Density-matrix bounds for methyldiazomethane (CH₃CHNN) as the C1–C2 bond stretches, (8e, 8o)

The model geometry is Cs, with these bond lengths in Å: N1–N2 1.14; C1–N2 1.29; C1–C2 1.50; C1–H1 1.08; C2–H2, C2–H4 1.10; C2–H3 1.10. Angles: N1–N2–C1 180°, N2–C1–C2 121°, H1–C1–C2 123°, H3–C2–C1 111°, H2–C2–C1 112°. Dihedrals: H2–C2–C1–N2 120°, N2–C1–C2–H3 0°, H1–C1–C2–H3 180°. From there C1–C2 is set to r = 1.3, 1.5, 1.8, 2.2, 2.6, 3 and 3.8 Å, the pieces moving rigidly. At each point H is the Coulomb Hamiltonian of 8 electrons in the 8 natural orbitals of a ¹A′ CASSCF/6-31G solution, with 11 inner orbitals (9 a′, 2 a″) kept full. This finite model is defined by its integrals in double precision, and its lower bounds say nothing about the continuum.

Orbitals at 1.5 Å (Cs labels; main atomic weights):
1 (a′): σ(C1–C2, C1–H1); C1 2s 32%, C2 2p 31%, C1 2p 19%
2 (a′): σ(C1–C2, C1–H1); C1 2p 51%, H1 1s 28%
3 (a′): π(N1–N2); N2 2p 53%, N1 2p 43%
4 (a″): nonbonding; N1 2p 61%, C1 2p 35%
5 (a″): π*(N1–N2, C1–N2); N2 2p 35%, C1 2p 30%, N1 2p 30%
6 (a′): π*(N1–N2); N1 2p 57%, N2 2p 40%
7 (a′): σ*(C1–C2, C1–H1); H1 1s 38%, C1 2s 33%
8 (a′): σ*(C1–C2, C1–H1); C1 2p 42%, C2 2p 24%, H1 1s 16%

E(r) is H's lowest singlet eigenvalue, in millihartree (mEh) from −186.776 hartree. The correlation energy will mean its depth below the restricted Hartree–Fock solution of H that is reached from Φ, the closed-shell determinant of these orbitals with most weight in that state. How do the lower bounds hold up along this path, and do MP2 or coupled cluster fall below them?

Energy bounds are rounded outwards (lower ones down, upper ones up), and MP2, CCSD and CCSD(T) energies towards E. The bounds' gaps, and the percentages that follow, come from the printed numbers.

⟨H⟩ is linear in the one- and two-electron density matrices (the moments), so its minimum under conditions that every state obeys is a lower bound, here certified in interval arithmetic. The minimizing moments are called the optimum. With annihilators a, occupations n = a†a and their total N, ⟨B†B⟩ ≥ 0 for any linear combination B of monomials aa (D), a†a† (Q) or a†a (G). For aaa (T1) or a†aa (T2), the three-electron terms cancel in ⟨B†B + BB†⟩ ≥ 0. The moments are spin-invariant, and obey the sum rules ⟨X(N − 8)⟩ = ⟨XS_z⟩ = 0 for X = 1 or a†a.

Full CI gives the trial state Ψ (¹A′), which is numerically exact, so the gaps below are the lower bounds' own slack.
r | natural occupations | weight of Φ | correlation energy | E ≤
1.3 Å | 1.99 1.98 1.93 1.91 0.09 0.08 0.02 0.01 | 0.91 | 115 | −82.793
1.5 Å | 1.98 1.98 1.92 1.91 0.09 0.08 0.02 0.02 | 0.90 | 122 | −124.814
1.8 Å | 1.98 1.96 1.92 1.90 0.09 0.08 0.04 0.02 | 0.89 | 133 | −99.401
2.2 Å | 1.98 1.93 1.90 1.87 0.13 0.10 0.07 0.02 | 0.85 | 152 | −37.975
2.6 Å | 1.98 1.93 1.89 1.70 0.29 0.11 0.07 0.02 | 0.77 | 181 | 7.046
3 Å | 1.98 1.93 1.88 1.48 0.52 0.12 0.07 0.02 | 0.66 | 218 | 29.65
3.8 Å | 1.98 1.93 1.88 1.15 0.85 0.12 0.08 0.02 | 0.51 | 285 | 41.18

Lower bounds, with each gap as a share of the correlation energy:
r | DQ | DQG | DQG+T1 | DQG+T1+T2
1.3 Å | −649 (492%) | −95.31 (11%) | −86.77 (3.5%) | −83.638 (0.73%)
1.5 Å | −814 (565%) | −139.19 (12%) | −129.36 (3.7%) | −125.738 (0.76%)
1.8 Å | −913 (612%) | −116.71 (13%) | −104.97 (4.2%) | −100.491 (0.82%)
2.2 Å | −1002 (634%) | −59.0 (14%) | −45.26 (4.8%) | −39.421 (0.95%)
2.6 Å | −1053 (586%) | −17.8 (14%) | −1.76 (4.9%) | 5.214 (1.0%)
3 Å | −1084 (511%) | 1.1 (13%) | 20.02 (4.4%) | 27.60 (0.94%)
3.8 Å | −1129 (411%) | 9.7 (11%) | 30.90 (3.6%) | 38.97 (0.78%)
mean seconds | 0.2 | 0.3 | 0.6 | 4.4

Next is the DQG optimum, uncertified. An eigenvalue is the least value of a condition's mean square over B with coefficients of norm 1 (– if above −10⁻⁵). At 3 Å and 3.8 Å another singlet is so close that the optimum may resemble a mixture of states.
r | DQG gap | largest difference from Ψ's occupations | T1 eigenvalue | T2 eigenvalue | gap closed by T1
1.3 Å | 12.517 | 0.014 | −0.012 | −0.019 | 68%
1.5 Å | 14.376 | 0.016 | −0.013 | −0.020 | 68%
1.8 Å | 17.309 | 0.020 | −0.015 | −0.023 | 68%
2.2 Å | 21.025 | 0.030 | −0.020 | −0.027 | 65%
2.6 Å | 24.846 | 0.068 | −0.027 | −0.035 | 65%
3 Å | 28.55 | 0.15 | −0.034 | −0.040 | 66%
3.8 Å | 31.48 | 0.25 | −0.036 | −0.044 | 67%

At 1.5 Å, Ψ has the leading weights |22220000⟩ 0.904, |22202000⟩ 0.031, |22020200⟩ 0.025 (digits are occupations of that point's natural orbitals, in order). The DQG optimum violates T1, for example on orbitals 3 [π(N1–N2)], 4 [nonbonding], 5 [π*(N1–N2, C1–N2)] and 6 [π*(N1–N2)]. Take B₁ = a₆↓a₄↑a₃↑ and B₂ = a₅↑a₄↓a₄↑ (braces are anticommutators).
rounded mean of | Ψ | DQG
{B₁†, B₁} = n₃↑n₄↑n₆↓ + (1−n₃↑)(1−n₄↑)(1−n₆↓) = 1 − n₃↑ − n₄↑ − n₆↓ + n₃↑n₄↑ + n₃↑n₆↓ + n₄↑n₆↓ | 0.006 | 0.003
{B₂†, B₂} = n₄↑n₄↓n₅↑ + (1−n₄↑)(1−n₄↓)(1−n₅↑) | 0.001 | −0.001
{B₁†, B₂} = −[n₄↑ + (1−n₄↑)]a†₃↑a†₆↓a₅↑a₄↓ = −a†₃↑a†₆↓a₅↑a₄↓ | −0.002 | −0.006
The last column's −0.001 for B₂ is already impossible, and the cross term makes it worse. For B = B₁ + B₂, ⟨B†B + BB†⟩ = 0.003 − 0.001 − 2×0.006 = −0.010, against 0.003 in Ψ. Alone, this 2×2 block gives E ≥ −138.87, closing 2.2% of the gap.

That optimum also violates T2, for example on orbitals 3 [π(N1–N2)], 4 [nonbonding], 5 [π*(N1–N2, C1–N2)] and 6 [π*(N1–N2)]. Take B₁ = a†₆↓a₆↑a₅↑ and B₂ = a†₄↓a₆↑a₃↑.
rounded mean of | Ψ | DQG
{B₁†, B₁} = n₅↑n₆↑(1−n₆↓) + (1−n₅↑)(1−n₆↑)n₆↓ = n₆↓ + n₅↑n₆↑ − n₅↑n₆↓ − n₆↑n₆↓ | 0.006 | 0.003
{B₂†, B₂} = n₃↑(1−n₄↓)n₆↑ + (1−n₃↑)n₄↓(1−n₆↑) | 0.001 | 0.000
{B₁†, B₂} = [n₆↑ + (1−n₆↑)]a†₄↓a†₅↑a₆↓a₃↑ = a†₄↓a†₅↑a₆↓a₃↑ | 0.002 | 0.006
In the last column B₂ has a mean square of about zero, which by Cauchy–Schwarz leaves no room for such a cross term. For B = B₁ − B₂, ⟨B†B + BB†⟩ = 0.003 + 0.000 − 2×0.006 = −0.009, against 0.003 in Ψ. Alone, this 2×2 block gives E ≥ −138.93, closing 1.8% of the gap.

At 3.8 Å, where the DQG gap is largest in mEh, Ψ has the leading weights |22220000⟩ 0.511, |22202000⟩ 0.372, |22020200⟩ 0.022. The DQG optimum violates T2, for example on orbitals 3 [nonbonding], 4 [σ(C1–C2)], 5 [σ*(C1–C2)] and 6 [π*(N1–N2, C1–N2)]. Take B₁ = a†₄↓a₆↑a₃↑ and B₂ = a†₅↓a₆↑a₃↑.
rounded mean of | Ψ | DQG
{B₁†, B₁} = n₃↑(1−n₄↓)n₆↑ + (1−n₃↑)n₄↓(1−n₆↑) = n₄↓ − n₃↑n₄↓ + n₃↑n₆↑ − n₄↓n₆↑ | 0.001 | 0.054
{B₂†, B₂} = n₃↑(1−n₅↓)n₆↑ + (1−n₃↑)n₅↓(1−n₆↑) | 0.001 | 0.031
{B₁†, B₂} = −[n₃↑n₆↑ − (1−n₃↑)(1−n₆↑)]a†₅↓a₄↓ = (1 − n₃↑ − n₆↑)a†₅↓a₄↓ | 0.001 | 0.060
In the last column the cross term's size exceeds the Cauchy–Schwarz limit √(0.054×0.031) = 0.041. For B = B₁ − B₂, ⟨B†B + BB†⟩ = 0.054 + 0.031 − 2×0.060 = −0.035, against 0.000 in Ψ. Alone, this 2×2 block gives E ≥ 11.1, closing 4.4% of the gap.

That optimum also violates T1, for example on orbitals 3 [nonbonding] and 6 [π*(N1–N2, C1–N2)]. For B = a₆↑a₃↓a₃↑, {B†, B} = n₃↑n₃↓n₆↑ + (1−n₃↑)(1−n₃↓)(1−n₆↑) = 1 − n₃↑ − n₃↓ − n₆↑ + n₃↑n₃↓ + n₃↑n₆↑ + n₃↓n₆↑ has the mean 0.001 in Ψ, but −0.022 in that optimum. Alone, this inequality gives E ≥ 11.0, closing 4.1% of the gap.

MP2, CCSD (iterated from the CISD amplitudes) and CCSD(T) are floating-point values for the same H, on the restricted Hartree–Fock solution that Φ relaxes to. A value below a lower bound is marked with the first rung that shows it. Unmarked values lie above E.
r | HOMO–LUMO gap (hartree) | MP2 | CCSD | CCSD(T)
1.3 Å | 0.59 | −56.9 | −80.4 | −81.71
1.5 Å | 0.58 | −97.3 | −122.3 | −123.68
1.8 Å | 0.55 | −68.3 | −96.6 | −98.16
2.2 Å | 0.45 | 1.7 | −34.3 | −36.52
2.6 Å | 0.35 | 61.3 | 12.4 | 8.47
3 Å | 0.29 | 101.3 | 37.2 | 29.70
3.8 Å | 0.19 | 124.9 | 51.5 | 34.1 < DQG+T1+T2
CCSD(T) is below this H's exact energy at 3.8 Å, by at least 38.97 − 34.1 = 4.87 mEh (1.7% of the correlation energy).

One point's lower bound and another's upper bound enclose E(3.8 Å) − E(1.5 Å), which the trial energies put at 165.994.
conditions | at least | at most | width over that
DQG | 9.7 − (−124.814) = 134.514 | 41.18 − (−139.19) = 180.37 | 28%
DQG+T1 | 30.90 − (−124.814) = 155.714 | 41.18 − (−129.36) = 170.54 | 8.9%
DQG+T1+T2 | 38.97 − (−124.814) = 163.784 | 41.18 − (−125.738) = 166.918 | 1.9%
DQG proves that 1.5 Å is the lowest of these points in this orbital space, whereas DQ cannot rule out 1.3 Å, 1.8 Å, 2.2 Å, 2.6 Å, 3 Å or 3.8 Å.